Density-matrix conditions for an open chain of 5 sites in the Hubbard model

The five sites have one orbital each, and the four bonds are 1–2–3–4–5. The Hamiltonian is H = −t Σ hᵢⱼ + U Σ nᵢ↑nᵢ↓, where hᵢⱼ = Σσ (c†ᵢσ cⱼσ + h.c.) hops along a bond. Here t = 1 and U = 4, so energies are in units of t.

We bound E₀, the lowest energy of this finite lattice model with five electrons and any spin, by minimizing ⟨H⟩ under conditions that every two-electron density matrix obeys. The dual solutions are verified in interval arithmetic.

Bounds are rounded outwards (lower ones down, upper ones up, after a tiny safety margin that can shift even round values). Gaps, gains and their percentages come from the printed numbers.

The one-electron levels are ±1.732, ±1 and 0, so five free electrons leave an open shell, with one in the orbital at 0. The best determinant found gives E₀ ≤ −1.903 and a numerical eigenvector of spin 1/2 over 100 determinants gives E₀ ≤ −2.417, a correlation energy of 0.514.

Averaged over spin rotations and the symmetry (1↔5, 2↔4), the one- and two-electron density matrices have 106 distinct entries, which fix ⟨H⟩ and are tied by ⟨Σnᵢ⟩ = 5 and ⟨c†c(Σnᵢ − 5)⟩ = 0. Condition D asks for ⟨A†A⟩ ≥ 0 for every combination A of products cc, which gives blocks of 15 singlet and 10 triplet pairs. Alone, it lets all 10 electron pairs take the ground state of two electrons with the one-body terms divided by 4. That energy is at least −0.7030 for a singlet and −0.6831 for a triplet, so E₀ ≥ 10×(−0.7030) = −7.0300. This puts 3.85 electrons in one orbital.

Q does the same for c†c†, and G for c†c less a constant, with 25 charge and 25 spin operators. T1 and T2 ask for ⟨A†A + AA†⟩ ≥ 0 with A made of ccc or of c†cc, in which three-electron terms cancel; T2 has 125 spin-½ and 50 spin-3/2 operators. Symmetry splits the blocks further.

conditions | largest block | seconds | E₀ ≥ | gap/correlation energy
DQ | 9 | 0.05 | −3.192 | 151%
DG | 13 | 0.08 | −2.607 | 37%
DQG | 13 | 0.1 | −2.583 | 32%
DQG + T1 | 20 | 0.2 | −2.457 | 7.8%
DQG + T2 terms within a bond | 15 | 0.1 | −2.576 | 31%
DQG + T2 terms on any two sites | 33 | 0.2 | −2.462 | 8.8%
DQG + T1 + T2 | 63 | 0.6 | −2.437 | 3.9%
DQG at Sᶻ = ½, without the spin average | 25 | 0.3 | −2.476 | 11%

The optima found violate the missing conditions by these lowest eigenvalues, for A with a unit vector of coefficients over distinct products of spin orbitals.

optimum | Q (singlet, triplet) | G (charge, spin) | T1 (spin ½, 3/2) | T2 (spin ½, 3/2)
D | −1.4, −1.4 | −2.7, −5.8 | −1.5, −1.5 | −5.8, −5.8
DQ | imposed | −0.21, −0.24 | −0.15, −0.12 | −0.29, −0.30
DG | −0.045, −0.0049 | imposed | −0.060, −0.049 | −0.086, −0.062
DQG | imposed | imposed | −0.051, −0.039 | −0.066, −0.059
DQG + T1 | imposed | imposed | imposed | −0.0098, −0.023

A most violated T2 operator at the DQG optimum has 0.3%, 25.6% and 74.1% of its weight on one, two and three sites. Of the 0.146 that T1 and T2 gain together, T1 alone brings 86% and T2 within bonds 5%. Taking one block out of DQG lowers its unrounded bound by 0.152 for G's spin block, 0.048 for G's charge block, 0.023 for D's singlets and 0.023 for Q's singlets, and by under 0.001 for D's triplets or Q's triplets. Some of the uncertified optimal moments compare with the symmetry-averaged trial state's as follows.

moment | DQ | DQG | all five | trial state
⟨n₁↑n₁↓⟩ | 0.055 | 0.061 | 0.065 | 0.065
⟨n₂↑n₂↓⟩ | 0.072 | 0.097 | 0.100 | 0.100
⟨n₃↑n₃↓⟩ | 0.054 | 0.082 | 0.088 | 0.089
⟨h₁₂⟩ | 1.323 | 1.148 | 1.158 | 1.167
⟨h₂₃⟩ | 0.888 | 0.939 | 0.898 | 0.882
⟨S₁·S₂⟩ | −0.785 | −0.477 | −0.454 | −0.461
⟨S₂·S₃⟩ | −0.434 | −0.308 | −0.284 | −0.275
natural occupation 2 | 1.810 | 1.702 | 1.675 | 1.676
natural occupation 3 | 1.000 | 1.000 | 1.000 | 1.000
natural occupation 4 | 0.190 | 0.297 | 0.325 | 0.324

As U varies, the first three rungs give these lower bounds.

U | best determinant | trial spin | E₀ ≤ | DQ | DG | DQG | last gap/correlation energy
−4 | −10.697 | 1/2 | −11.423 | −40.001 | −12.553 | −12.531 | 153%
1 | −4.313 | 1/2 | −4.402 | −4.568 | −4.437 | −4.429 | 30%
2 | −3.249 | 1/2 | −3.554 | −3.975 | −3.655 | −3.637 | 27%
4 | −1.903 | 1/2 | −2.417 | −3.192 | −2.607 | −2.583 | 32%
8 | −0.988 | 1/2 | −1.382 | −2.319 | −1.587 | −1.570 | 48%
16 | −0.498 | 1/2 | −0.721 | −1.518 | −0.869 | −0.864 | 64%